Temple's bound with a proved gap for a 12-site piece of the triangular lattice in the Hubbard model

The sites, with one orbital each, lie on a triangular grid:

   1       2   3
 4   5   6       7
   8   9  10  11
        12

The 18 nearest-neighbour bonds are 2–3, 4–5–6, 8–9–10–11, 1–4, 1–5, 2–6, 3–7, 4–8, 5–8, 5–9, 6–9, 6–10, 7–11, 9–12 and 10–12. The Hamiltonian is H = −t Σ hᵢⱼ + Σ εᵢnᵢ + U Σ nᵢ↑nᵢ↓, where hᵢⱼ = Σσ (c†ᵢσ cⱼσ + h.c.) hops along a bond. Here t = 1 and U = 2, so energies are in units of t. The site energy εᵢ is 3 on site 3, and 0 elsewhere.

With six electrons and total spin 0, this finite lattice model has 15,730 multiplets, with energies E₀ ≤ E₁ ≤ …. We bound E₀ from both sides, using only products of the Hamiltonian with vectors.

Bounds are rounded outwards: lower ones (including Temple's ρ) down, and upper ones (the mean energies) up. Differences and percentages come from the printed numbers.

Temple's inequality says that a state with mean energy m and variance σ² gives E₀ ≥ m − σ²/(ρ − m), provided that m < ρ ≤ E₁. It follows from ⟨(H − E₀)(H − ρ)⟩ ≥ 0. A Ritz value for E₁ is an upper bound, so it can't serve as ρ. But the repulsion is positive, so no level Eⱼ falls as U grows, and at U = 0 all are known. The one-electron levels are −3.6196, −2.1347, −1.1495, −0.9466, −0.2014, 0.2231, 0.5034, 1.2237, 1.4952, 1.9026, 2.0900 and 3.6138. Listing their occupations from the lowest up, the free singlets begin:

level | occupations | energy
E₀ | 222 | −13.8076
E₁ | 2211 | −13.6047
E₂ | 2202 | −13.4018
E₃ | 22101 | −12.8595
E₄ | 22011 | −12.6566
E₅ | 2121 | −12.6195
E₆ | 221001 | −12.4350
E₇ | 2112 | −12.4166
E₈ | 220101 | −12.2321

The free E₁ gives ρ = −13.605, but at U = 2 the best trial state has m = −12.503564, which is above it. So start from E₈ ≥ −12.233 and raise U in steps, with the start and the steps planned from the numerical low spectrum up to the final U. Eⱼ ≥ x means that at most j levels lie below x, so finding i of them in a window under x leaves at most j − i below the window, there and at all larger U. Residuals verify each value to 10⁻⁴ (0.8 s in all, without the planning).

U | known | eigenvalues found below that | conclusion
0.2 | E₈ ≥ −12.233 | −12.2424, −12.2791 | E₆ ≥ −12.280
0.4 | E₆ ≥ −12.280 | −12.2992, −12.3583 | E₄ ≥ −12.359
0.6 | E₄ ≥ −12.359 | −12.3943 | E₃ ≥ −12.395
1.15 | E₃ ≥ −12.395 | −12.4131 | E₂ ≥ −12.414
1.75 | E₂ ≥ −12.414 | −12.4277 | E₁ ≥ −12.428

So ρ = −12.428 is valid at U = 2, whereas such a chain from E₄ or E₆ is estimated to end near −12.76 or −12.59. The trial states are Lanczos vectors grown from the free ground singlet, which has Σ⟨nᵢ↑nᵢ↓⟩ = 2×0.0440 + 0.0008 + 0.0009 + 0.0983 + 0.0995 + 0.2079 + 0.0347 + 0.0999 + 0.1013 + 0.1971 + 0.0299 = 0.9583, and so m ≈ −13.8076 + 2×0.9583. The tridiagonal matrix begins with −11.89, −4.86, −2.64, 0.08, 0.07 on its diagonal and 1.53, 3.23, 4.88, 6.01 beside it. Lehmann's bound is Temple's for the vector of the same Krylov space that makes it highest. Widths are shares of the 0.614 that m gains in all.

Lanczos steps | m ≥ E₀ | σ² | ρ − m | Temple | width | Lehmann | width
0 | −11.890 | 2.34 | −0.538 | no bound | – | no bound | –
1 | −12.209 | 0.433 | −0.219 | no bound | – | no bound | –
2 | −12.261 | 0.148 | −0.167 | no bound | – | no bound | –
3 | −12.276 | 0.0585 | −0.152 | no bound | – | no bound | –
4 | −12.283 | 0.0383 | −0.145 | no bound | – | no bound | –
6 | −12.291 | 0.0289 | −0.137 | no bound | – | no bound | –
8 | −12.300 | 0.0507 | −0.128 | no bound | – | no bound | –
10 | −12.323 | 0.148 | −0.105 | no bound | – | no bound | –
12 | −12.392 | 0.359 | −0.036 | no bound | – | no bound | –
15 | −12.4799 | 0.106 | 0.0519 | −14.53 | 334% | −13.45 | 158%
20 | −12.5013 | 0.00934 | 0.0733 | −12.63 | 21% | −12.542 | 6.6%
25 | −12.50348 | 0.000374 | 0.07548 | −12.5085 | 0.82% | −12.5058 | 0.38%
30 | −12.50356 | 0.000020 | 0.07556 | −12.50383 | 0.044% | −12.50368 | 0.020%
40 | −12.503564 | 0.000000011 | 0.075564 | −12.503565 | 0.00016% | −12.503565 | 0.00016%

Taking E₀ ≈ −12.503564, after 20 steps the upper bound is off by 0.0023 and Temple's by 0.13. The inequality allows the admixed states to sit at ρ, 0.0756 above E₀, while their typical excitation energy σ²/(m − E₀) is 0.00934/0.0023 ≈ 4.1. The numerical E₁ ≈ −12.276 in place of ρ would narrow Temple's last bracket by a factor of 3.01. Temple's result is −12.503565 ≤ E₀ ≤ −12.503564. This singlet is nondegenerate, with the next at least 0.075564 higher.